Consistent marginals for the spin-½ XYZ chain

Each site n ∈ ℤ has a spin Sₙ of length ½ (ħ = 1), and

H = Σₙ [−SˣₙSˣₙ₊₁ − 0.75 SʸₙSʸₙ₊₁ − 0.4 SᶻₙSᶻₙ₊₁].

Bound the ground-state energy per site, e, by requiring a cluster's density matrix to look translation invariant.

Gaps and percentages come from the printed, rounded numbers.

On S₁…S₄, sharing each term equally among its copies gives

K = −(1/3) (Sˣ₁Sˣ₂ + Sˣ₂Sˣ₃ + Sˣ₃Sˣ₄) − (1/4) (Sʸ₁Sʸ₂ + Sʸ₂Sʸ₃ + Sʸ₃Sʸ₄) − (2/15) (Sᶻ₁Sᶻ₂ + Sᶻ₂Sᶻ₃ + Sᶻ₃Sᶻ₄),

whose translates add up to H. The sectors of K begin at −0.27541 for even parity of the number of steps down from all spins up and −0.253 for odd. So e ≥ −0.27541 (bounds are verified and rounded outwards). Averaged over translations, the true state has the same reduced density matrix (marginal) on S₁S₂S₃ and S₂S₃S₄, and minimizing ⟨K⟩ under that condition raises the bound to −0.27009. To see what matters, each row below requires one more operator to have the same mean on all its copies in the cluster. Each was picked for its gain and simplicity, from up to 13 tried at that step.

operator | copies' means in the previous optimal density matrix | e ≥ | part of the full gain so far
SˣₙSˣₙ₊₁ | 0.235, 0.187, 0.235 | −0.27009 | 100%

The multipliers of these conditions add terms that cancel between translates. Rounded, they give the certificate

K′ = −0.25 Sˣ₁Sˣ₂ − 0.5 Sˣ₂Sˣ₃ − 0.25 Sˣ₃Sˣ₄ − 0.1875 Sʸ₁Sʸ₂ − 0.375 Sʸ₂Sʸ₃ − 0.1875 Sʸ₃Sʸ₄ − 0.1 Sᶻ₁Sᶻ₂ − 0.2 Sᶻ₂Sᶻ₃ − 0.1 Sᶻ₃Sᶻ₄.

The sectors of K′ begin at −0.270083 for even parity and −0.257 for odd. So e ≥ −0.27009.

On S₁…S₅, equal shares give −0.26463, and equal marginals on S₁…S₄ and S₂…S₅ give −0.26192.

operator | copies' means in the previous optimal density matrix | e ≥ | part of the full gain so far
SˣₙSˣₙ₊₁ | 0.236, 0.216, 0.216, 0.236 | −0.26211 | 93%
SʸₙSʸₙ₊₁ | 0.088, 0.077, 0.077, 0.088 | −0.26195 | 99%

Rounded, the multipliers of these conditions give

K″ = −0.14 Sˣ₁Sˣ₂ − 0.36 Sˣ₂Sˣ₃ − 0.36 Sˣ₃Sˣ₄ − 0.14 Sˣ₄Sˣ₅ − 0.18 Sʸ₁Sʸ₂ − 0.195 Sʸ₂Sʸ₃ − 0.195 Sʸ₃Sʸ₄ − 0.18 Sʸ₄Sʸ₅ − 0.1 Sᶻ₁Sᶻ₂ − 0.1 Sᶻ₂Sᶻ₃ − 0.1 Sᶻ₃Sᶻ₄ − 0.1 Sᶻ₄Sᶻ₅.

The sectors of K″ begin at −0.26199 for even parity and −0.26199 for odd. So e ≥ −0.26199. The last row's −0.26195 uses the multipliers before rounding, and the full −0.26192 uses all the conditions, in separate certificates.

Matrix-product states of bond dimension χ give e ≤ −0.25915 (χ = 2) and −0.25930 (χ = 4 to 32). The best product state found has −0.25000, so the correlation energy is about 0.00930. The table's three lower bounds impose no condition, equal means for the terms of H, and equal marginals. The gap from the third to −0.25930 is given relative to the correlation energy.

cluster | states | no condition | terms of H | marginals | gap | time
S₁S₂ | 4 | −0.3375 | −0.3375 | −0.3375 | 841% | 0.3 s
S₁S₂S₃ | 8 | −0.27009 | −0.27009 | −0.27009 | 116% | 0.02 s
S₁…S₄ | 16 | −0.27541 | −0.27009 | −0.27009 | 116% | 0.02 s
S₁…S₅ | 32 | −0.26463 | −0.26194 | −0.26192 | 28% | 0.03 s
S₁…S₆ | 64 | −0.2662 | −0.26192 | −0.26192 | 28% | 0.05 s
S₁…S₇ | 128 | −0.2628 | −0.26008 | −0.26006 | 8.2% | 0.4 s

Hence −0.26006 ≤ e ≤ −0.25930. The lower bound comes from the marginals on S₁…S₇, by a separate certificate that is not printed. On S₁…S₇, operators outside H close 3% of the gap left at −0.26008.

uncertified mean | optimum on 4 spins | on 7 | trial state
SˣₙSˣₙ₊₁ | 0.219 | 0.232 | 0.236
SʸₙSʸₙ₊₁ | 0.115 | 0.067 | 0.057
SᶻₙSᶻₙ₊₁ | −0.089 | −0.055 | −0.049

The optimum has entropy under 0.01 bits on S₁…S₄ but 1.00 on S₁S₂S₃, a drop that no translation-invariant state can have. On S₁…S₇ the drop is 0.17 bits.

With coefficient g on O = SᶻₙSᶻₙ₊₁, equal marginals within S₁…S₆ and freshly optimized trial states with χ ≤ 16 give:

g | e ≥ | e ≤ | product state | gap | ⟨O⟩ at the optimum | in the trial state
−0.2 | −0.2771 | −0.2711 | −0.2500 | 28% | −0.086 | −0.069
−0.4 | −0.26192 | −0.25930 | −0.25000 | 28% | −0.064 | −0.049
−0.6 | −0.25232 | −0.25190 | −0.25000 | 22% | −0.031 | −0.024
−0.8 | −0.250296 | −0.250247 | −0.250000 | 20% | 0.013 | 0.010
−1.2 | −0.3065 | −0.3047 | −0.3000 | 38% | 0.233 | 0.241